C–H stretches of bromomethane with 3 quanta

In bromomethane (SMILES CBr), take 3 C–H bonds that share their C atom, and no other motion. With Δrᵢ a bond's extension and Morse parameters a = 1.94 Å⁻¹, let xᵢ = aᵢΔrᵢ ∈ ℝ, pᵢ = −i∂/∂xᵢ and yᵢ = 1 − exp(−xᵢ). Masses, angles and B3LYP/def2-SVP force constants, rounded, give in cm⁻¹

H = 68.2(p₁² + p₂² + p₃²) − 3.74(p₁p₂ + p₁p₃ + p₂p₃) + 36700(y₁² + y₂² + y₃²) + 140(y₁y₂ + y₁y₃ + y₂y₃).

With eigenvalues E₀ ≤ E₁ ≤ … counted by multiplicity, enclose the cluster E₁₀ to E₁₉, in which the bonds share 3 quanta. All claims are about this model, not about experiment.

Bounds, including derived ones and the highest Ritz value, are rounded outwards (lower ones down, upper ones up), and the fraction paid for each cross term is rounded up. Percentages come from the printed numbers.

Uncoupled, the Morse levels are 3164.137(v + ½) − 68.2(v + ½)². In products of those states the cluster's diagonal energies are 13370.0 for |300⟩, |030⟩, |003⟩; 13643.4 for |210⟩, |201⟩, |120⟩, |102⟩, |021⟩, |012⟩; 13780.0 for |111⟩. Moving one quantum gives elements such as ⟨300|H|210⟩ = −60.8, ⟨210|H|201⟩ = −37.8, ⟨210|H|120⟩ = −70.4 and ⟨210|H|111⟩ = −51.6; for harmonic bonds 1 and 2 with a single quantum it would be −1.87·23.20 + 70/23.20 = −40.4, where 23.20 is √(36700/68.2). The eigenvalues of this block are the usual local-mode estimate, and are not bounds.

To count levels, pay for each cross term out of its two squares (2|ab| ≤ a² + b²). That leaves 0.944 of the pᵢ² terms and 0.996 of the yᵢ² terms, so H is at least a sum of Morse oscillators with levels 3068.110(v + ½) − 64.3808(v + ½)². It gives E₁₀ ≥ 12985.6, which is 334 too low. But it has just 20 states with at most 3 quanta, and the lowest of the others, |004⟩, proves E₂₀ ≥ 15538.7.

That is 1703 above the highest Ritz value in those 20 products, 13836.19, so Temple's inequality, with that Ritz vector's variance, gives E₁₉ ≥ 13827.74. For the other levels it would divide by spacings inside the cluster. Lehmann's method needs only the outer gap: if (H − λ)(H − 15538.7) is negative on a j-dimensional space, then E_(20−j) > λ. The table gives the distance between Lehmann's and Ritz's bounds before rounding (but with their floating-point margins), for three levels and for the widest in the cluster, which is also given relative to the cluster's spread of 514.

quanta in the basis | functions | E₀ | E₁₀ | E₁₉ | widest | widest/spread | time
≤ 3 | 20 | 0.0041 | 11 | 8.4 | 16 | 3.1% | 50 ms
≤ 5 | 56 | 5.0×10⁻⁵ | 2.0 | 1.2 | 2.2 | 0.43% | 100 ms
≤ 7 | 120 | 2.0×10⁻⁶ | 0.032 | 0.024 | 0.034 | 0.0066% | 200 ms
≤ 9 | 220 | 1.0×10⁻⁶ | 0.0011 | 0.00068 | 0.0013 | 0.00025% | 800 ms

The best enclosures are 4694.24466 ≤ E₀ ≤ 4694.24467 and the following. The last column is the Ritz state's weight on products with all quanta in one bond, uncertified.

level | enclosure | block's eigenvalue | which is | weight
E₁₀ | [13319.8553, 13319.8565] | 13323.62 | too high | 0.77
E₁₁, E₁₂ | [13341.5185, 13341.5198] | 13344.88 | too high | 0.91
E₁₃ | [13519.7451, 13519.7464] | 13523.85 | too high | 0.22
E₁₄, E₁₅ | [13595.4443, 13595.4454] | 13598.93 | too high | 0.06
E₁₆, E₁₇ | [13710.9061, 13710.9070] | 13713.05 | too high | 0.03
E₁₈ | [13751.2463, 13751.2470] | 13753.14 | too high | 0.00
E₁₉ | [13833.6697, 13833.6705] | 13835.97 | too high | 0.01

The same calculation encloses the lower clusters. The lowest 3 levels of a cluster span [114.37, 114.38] with 1 quantum, [67.402, 67.404] with 2 and [21.662, 21.665] with 3. So for these C–H bonds the span provably shrinks from 1 to 3 quanta.

Gaps and ratios use the printed bounds unless stated. Intermediate decimals and uncertified values are each rounded from full precision.